Is there a gap in a qutrit chain with the moves 01 ↔ 10 and 12 ↔ 21?

Each site of an infinite chain has the states |0⟩, |1⟩, |2⟩, and H = Σhᵢ, where hᵢ acts on 2 consecutive sites as P₁ + P₂ + P₃, with orthogonal projectors on
P₁: |01⟩ − |10⟩
P₂: 2|12⟩ + 3|21⟩
P₃: |20⟩
Bound Δ, the infimum of the positive spectrum over all finite defects and domain walls between zero-energy states.

Lower bounds on the levels εₘ are rounded down.

The moves conserve the counts N(1) and N(2). Up to period 3, the repeating patterns on which no term acts are 0, 1 and 2.

On 3 sites, h₁+h₂ splits the strings on which it acts into connected classes:
001 010 100 (and 1 more with this spectrum): [[1,−1,0], [−1,2,−1], [0,−1,1]]/2, eigenvalues 0, 1/2, 3/2
012 021 102: [[21,12,−13], [12,18,0], [−13,0,13]]/26, characteristic polynomial x(13x² − 26x + 11), eigenvalues 0, (13 − √26)/13, (13 + √26)/13
020 (and 3 more with this spectrum): 1
112 121 211 (and 1 more with this spectrum): [[4,6,0], [6,13,6], [0,6,9]]/13, eigenvalues 0, 7/13, 19/13
120 201 210: [[34,0,12], [0,39,−13], [12,−13,31]]/26, characteristic polynomial (x − 2)(13x² − 26x + 11), eigenvalues (13 − √26)/13, (13 + √26)/13, 2

Lower bounds. Let εₘ be the least nonzero level of m consecutive terms with open ends. Terms more than 1 apart commute, so their products are ≥ 0, and ‖h‖ ≤ 1. Squaring the block and adding its translates, as Knabe did, then gives Δ ≥ (mεₘ − 1)/(m − 1), which no length below makes positive. A semidefinite program also looks for a γ for which H² − γH splits into positive m-term pieces and positive distant products, so Δ ≥ γ.
m | largest matrix | εₘ ≥ | in the class of | unknowns in the program | γ | seconds
2 | 3 | 1/2 | 001 | 3 | none | 0.02
3 | 6 | 0.2928 | 0001 | 25 | none | 0.04
4 | 10 | 0.1909 | 00001 | 153 | none | 0.09
5 | 20 | 0.1339 | 000001 | – | not run | 0.08
6 | 35 | 0.0990 | 0000001 | – | not run | 0.3
7 | 70 | 0.0761 | 00000001 | – | not run | 0.7

Upper bounds. H maps a finite defect in such patterns only to other shapes and positions of it, and any positive level among these is at least Δ (z is the Bloch phase per step, tried at ±1). A search of hundreds of defects for low levels gave these examples:
- …222 000… cannot move. On it H = 1.
- …111 2 111… only hops, in steps of 1. On it 13H = 13 + 6z + 6z⁻¹. At z = −1 this is 1/13.
- …000 1 000… only hops, in steps of 1. On it 2H = 2 − z − z⁻¹. Its rank is 0 at z = 1 but 1 at z = −1. So a band rises continuously from zero, as about 0.50 times the squared change in wave number.

Hence Δ = 0, and no block of any length could give a positive bound.